Seven quantum particles joined as a network of 8 bonds: bounds from springs

Seven distinguishable particles of mass 1 move in the two-dimensional continuum at zero total momentum. They are bonded along 12, 16, 17, 23, 34, 45, 47, 56, and H = Σpᵢ²/2mᵢ + Σ_bonds v(r), with ħ = 1. Bound the ground-state energy E for v = ln r and v = r⁴.

Bounds are rounded outwards (lower ones down, upper ones up), and the constants in their formulas in the safe direction. Percentages come from the printed numbers.

If the kinetic energy is at least Σap², with each p conjugate to its bond, then E is at least the sum of the lowest levels e(a) of ap² + v. The naive split divides each particle's 1/2m equally among its bonds. Any springs kr²/2 on the bonds give a split that wastes nothing: if their ground state has ⟨r²⟩ = D on a bond, then a = kD²/2 and p = Σₗ⟨rₗ·r⟩pₗ/⟨r²⟩ (optimized Hall–Post). In the tables D, a and e are rounded down in turn, and sums count each bond of a row. For k = 1 the normal modes' z = ω² solve (z − 1)(z − 3)(z² − 6z + 7)² = 0, and are 1, 1.59, 1.59, 3, 4.41, 4.41, so Σω = ΣD ≈ 9.45.
bonds | naive a | D | a
12, 16, 34, 45 | 1/6 + 1/4 = 5/12 | 1.17816 | 0.69403
17, 47 | 1/6 + 1/4 = 5/12 | 1.15758 | 0.66999
23, 56 | 1/4 + 1/4 = 1/2 | 1.21238 | 0.73493

For v = ln r, scaling gives e(a) ≥ 0.526508 + (ln a)/2. The best springs obey k ∝ 1/D, solved by iteration (0.06 s) and rounded.
bond | naive e | e at k = 1 | tuned k | D | a | e
12 (×4) | 0.0887 | 0.34388 | 0.97 | 1.19768 | 0.69570 | 0.34508
17 (×2) | 0.0887 | 0.32626 | 1 | 1.16164 | 0.67470 | 0.32976
23 (×2) | 0.1799 | 0.37251 | 0.93 | 1.24994 | 0.72649 | 0.36674
Summing over bonds gives E ≥ 0.8920 (naive), 2.77306 (k = 1) and 2.77332 (tuned k). Parabolas α + 0.741 kr²/2 that touch v lie above it, so envelope theory gives Σα + Σω ≤ −2.6674 + 9.2952 × √0.741, and E ≤ 5.3341. A Gaussian with variances sD has ⟨H⟩ ≤ 2.3238/s + 4 ln s + 1.1975, so E ≤ 3.0252 at s = 0.581. Write it as exp(−ρ²/4s). Any function of this hyperradius ρ sees at most −0.77460∇² + 8 ln ρ − 8.3995 in 12 dimensions, the operator that reproduces those terms, so E ≤ 2.9709.
Thus 2.77332 ≤ E ≤ 2.9709. Relative to ⟨T⟩ = 4, the three splits fall short by 52%, 4.9% and 4.9%, and the envelope misses by 59%. Tuning the springs closes under 1% of the gap left at k = 1.

For v = r⁴, scaling gives e(a) ≥ 2.34482 a^(2/3). The best springs obey k ∝ D, solved by iteration (0.05 s) and rounded.
bond | naive e | e at k = 1 | tuned k | D | a | e
12 (×4) | 1.308 | 1.83806 | 0.98 | 1.18925 | 0.69301 | 1.83626
17 (×2) | 1.308 | 1.79537 | 0.97 | 1.17384 | 0.66828 | 1.79231
23 (×2) | 1.477 | 1.90959 | 1 | 1.21557 | 0.73880 | 1.91628
Summing over bonds gives E ≥ 10.802 (naive), 14.76216 (k = 1) and 14.76222 (tuned k). Parabolas α + 2.87 kr²/2 that touch v lie below it, so envelope theory gives Σα + Σω ≥ −3.977 + 9.370 × √2.87, and E ≥ 11.896. A Gaussian with variances sD has ⟨H⟩ ≤ 2.3426/s + 90.948 s², so E ≤ 14.992 at s = 0.234. Functions of its hyperradius see at most −0.78087∇² + 0.54136 ρ⁴ in 12 dimensions, so E ≤ 14.922.
Thus 14.76222 ≤ E ≤ 14.922. Relative to the best upper bound, the three splits fall short by 28%, 1.1% and 1.1%, and the envelope misses by 20%. Tuning the springs closes under 1% of the gap left at k = 1.